Casimir bounds for a Heisenberg magnet in a field on the complete bipartite graph of 2 + 3 sites

Site i has spin sᵢ and spin vector Sᵢ (ħ = 1). Enclose the lowest eigenvalue E₀ of
  H = 2S₁·S₃ + 2S₁·S₄ + S₁·S₅ + S₂·S₃ + S₂·S₄ + S₂·S₅ − 2Σᵢ Sᵢᶻ, with all spins 1/2

Bounds are rounded outwards (lower ones down, upper ones up). Percentages come from the rounded numbers as printed.

Giving each term its own lowest eigenvalue, E₀ ≥ −11. Larger blocks can do better, and the addition of angular momenta solves some of them.

If the spins of two groups of sites add up to p ≥ q, the scalar product of their spin vectors is at least −q(p + 1). Two groups of sites whose spins add up to p and q have, at total spin S, a scalar product of at least [S(S+1) − p(p+1) − q(q+1)]/2. When a block's field μ equals one of its allowed values of S, S(S+1)/2 − μS is least there. Allowing single bonds to take shares of the field, write H as the sum of the left sides in
  −S₄ᶻ ≥ −1/2
  −S₅ᶻ ≥ −1/2
  2[S₁·S₃ − (S₁ + S₃)ᶻ] ≥ 2[(2 − 2·(3/4))/2 − 1] = −3/2
  2S₁·S₄ ≥ −2·(1/2)·(3/2) = −3/2
  S₁·S₅ ≥ −(1/2)·(3/2) = −3/4
  S₂·S₃ ≥ −3/4
  S₂·S₄ − (S₂ + S₄)ᶻ ≥ (2 − 2·(3/4))/2 − 1 = −3/4
  S₂·S₅ − (S₂ + S₅)ᶻ ≥ −3/4
The shared terms add up: −1 − 1 = −2 for S₄ᶻ, S₅ᶻ, S₂ᶻ. So E₀ ≥ −7.

Allowing stars (a site with some of its neighbours), write H as the sum of the left sides in
  (13/15)[S₁·S₃ − (S₁ + S₃)ᶻ] ≥ (13/15)[(2 − 2·(3/4))/2 − 1] = −13/20
  (1/3)[S₁·S₄ − (S₁ + S₄)ᶻ] ≥ (1/3)[(2 − 2·(3/4))/2 − 1] = −1/4
  (2/15)[S₂·S₃ − (S₂ + S₃)ᶻ] ≥ (2/15)[(2 − 2·(3/4))/2 − 1] = −1/10
  (2/3)[S₂·S₄ − (S₂ + S₄)ᶻ] ≥ (2/3)[(2 − 2·(3/4))/2 − 1] = −1/2
  (2/3)S₁·(S₃ + S₄) ≥ −(2/3)·(1/2)·2 = −2/3
  (8/15)[S₁·(S₄ + S₅) − (3/2)(S₁ + S₄ + S₅)ᶻ] ≥ (8/15)[(15/4 − 3/4 − 2)/2 − 9/4] = −14/15
  (7/15)S₁·(S₃ + S₄ + S₅) ≥ −(7/15)·(1/2)·(5/2) = −7/12
  (2/3)[S₂·(S₃ + S₅) − (3/2)(S₂ + S₃ + S₅)ᶻ] ≥ (2/3)[(15/4 − 3/4 − 2)/2 − 9/4] = −7/6
  (2/15)[S₂·(S₄ + S₅) − (3/2)(S₂ + S₄ + S₅)ᶻ] ≥ (2/15)[(15/4 − 3/4 − 2)/2 − 9/4] = −7/30
  (1/5)S₂·(S₃ + S₄ + S₅) ≥ −(1/5)·(1/2)·(5/2) = −1/4
Here 13/15 + 2/3 + 7/15 = 2 for S₁·S₃; −13/15 − 1/3 − (8/15)·(3/2) = −2 for S₁ᶻ; −13/15 − 2/15 − (2/3)·(3/2) = −2 for S₃ᶻ; 1/3 + 2/3 + 8/15 + 7/15 = 2 for S₁·S₄; −1/3 − 2/3 − (8/15)·(3/2) − (2/15)·(3/2) = −2 for S₄ᶻ; 2/15 + 2/3 + 1/5 = 1 for S₂·S₃; −2/15 − 2/3 − (2/3)·(3/2) − (2/15)·(3/2) = −2 for S₂ᶻ; 2/3 + 2/15 + 1/5 = 1 for S₂·S₄, S₂·S₅; 8/15 + 7/15 = 1 for S₁·S₅; −(8/15)·(3/2) − (2/3)·(3/2) − (2/15)·(3/2) = −2 for S₅ᶻ. So E₀ ≥ −16/3 ≥ −5.3334.

Allowing bipartite blocks (two groups with every bond between them), write H as the sum of the left sides in
  (1/10)(−S₅ᶻ) ≥ −1/20
  (3/10)[S₂·S₃ − (S₂ + S₃)ᶻ] ≥ (3/10)[(2 − 2·(3/4))/2 − 1] = −9/40
  (3/10)[S₂·S₄ − (S₂ + S₄)ᶻ] ≥ −9/40
  (2/5)[S₂·S₅ − (S₂ + S₅)ᶻ] ≥ (2/5)[(2 − 2·(3/4))/2 − 1] = −3/10
  (5/6)S₁·(S₃ + S₄) ≥ −(5/6)·(1/2)·2 = −5/6
  (4/15)[S₁·(S₃ + S₄) − (3/2)(S₁ + S₃ + S₄)ᶻ] ≥ (4/15)[(15/4 − 3/4 − 2)/2 − 9/4] = −7/15
  (1/5)[S₁·(S₃ + S₅) − (3/2)(S₁ + S₃ + S₅)ᶻ] ≥ (1/5)[(15/4 − 3/4 − 2)/2 − 9/4] = −7/20
  (1/5)[S₁·(S₄ + S₅) − (3/2)(S₁ + S₄ + S₅)ᶻ] ≥ −7/20
  (1/10)[(S₁ + S₂)·(S₃ + S₄) − (S₁ + S₂ + S₃ + S₄)ᶻ] ≥ (1/10)[(2 − 2·2)/2 − 1] = −1/5
  (3/5)[(S₁ + S₂)·(S₃ + S₄ + S₅) − (3/2)(S₁ + S₂ + S₃ + S₄ + S₅)ᶻ] ≥ (3/5)[(15/4 − 2 − 15/4)/2 − 9/4] = −39/20
Here −1/10 − 2/5 − (1/5)·(3/2) − (1/5)·(3/2) − (3/5)·(3/2) = −2 for S₅ᶻ; 3/10 + 1/10 + 3/5 = 1 for S₂·S₃, S₂·S₄; −3/10 − 3/10 − 2/5 − 1/10 − (3/5)·(3/2) = −2 for S₂ᶻ; −3/10 − (4/15)·(3/2) − (1/5)·(3/2) − 1/10 − (3/5)·(3/2) = −2 for S₃ᶻ, S₄ᶻ; 2/5 + 3/5 = 1 for S₂·S₅; 5/6 + 4/15 + 1/5 + 1/10 + 3/5 = 2 for S₁·S₃, S₁·S₄; −(4/15)·(3/2) − (1/5)·(3/2) − (1/5)·(3/2) − 1/10 − (3/5)·(3/2) = −2 for S₁ᶻ; 1/5 + 1/5 + 3/5 = 1 for S₁·S₅. So E₀ ≥ −4.95.

For an upper bound, take the state with
  S₁ and S₃ + S₄ (spin 1) coupled to spin 1/2 up, with scalar product −1 and ⟨S₁ᶻ⟩ = −1/6, ⟨S₃ᶻ⟩ = ⟨S₄ᶻ⟩ = 1/3
  S₂ᶻ = S₅ᶻ = 1/2
In a group of sites at its largest spin p, Sᵢ acts as sᵢ/p times the group's spin, and an inner bond gives sᵢsⱼ. The moments follow from a rule: if spins p and q are coupled to total spin S with Sᶻ = S, the first has the mean z component [S(S+1) + p(p+1) − q(q+1)]/(2S + 2). A bond between separate factors of the state gives ⟨Sᵢᶻ⟩⟨Sⱼᶻ⟩. This gives ⟨H⟩ = 2·(−1/2) + 2·(−1/2) + (−1/6)·(1/2) + (1/2)·(1/3) + (1/2)·(1/3) + (1/2)·(1/2) − 2·(3/2) = −9/2 = −4.5.

Hence −4.95 ≤ E₀ ≤ −4.5, a gap of 10% of the trial energy's depth below the spectrum's mean (at 0). Numerically (uncertified) E₀ ≈ −4.6769, so the lower bound has 61% of the slack.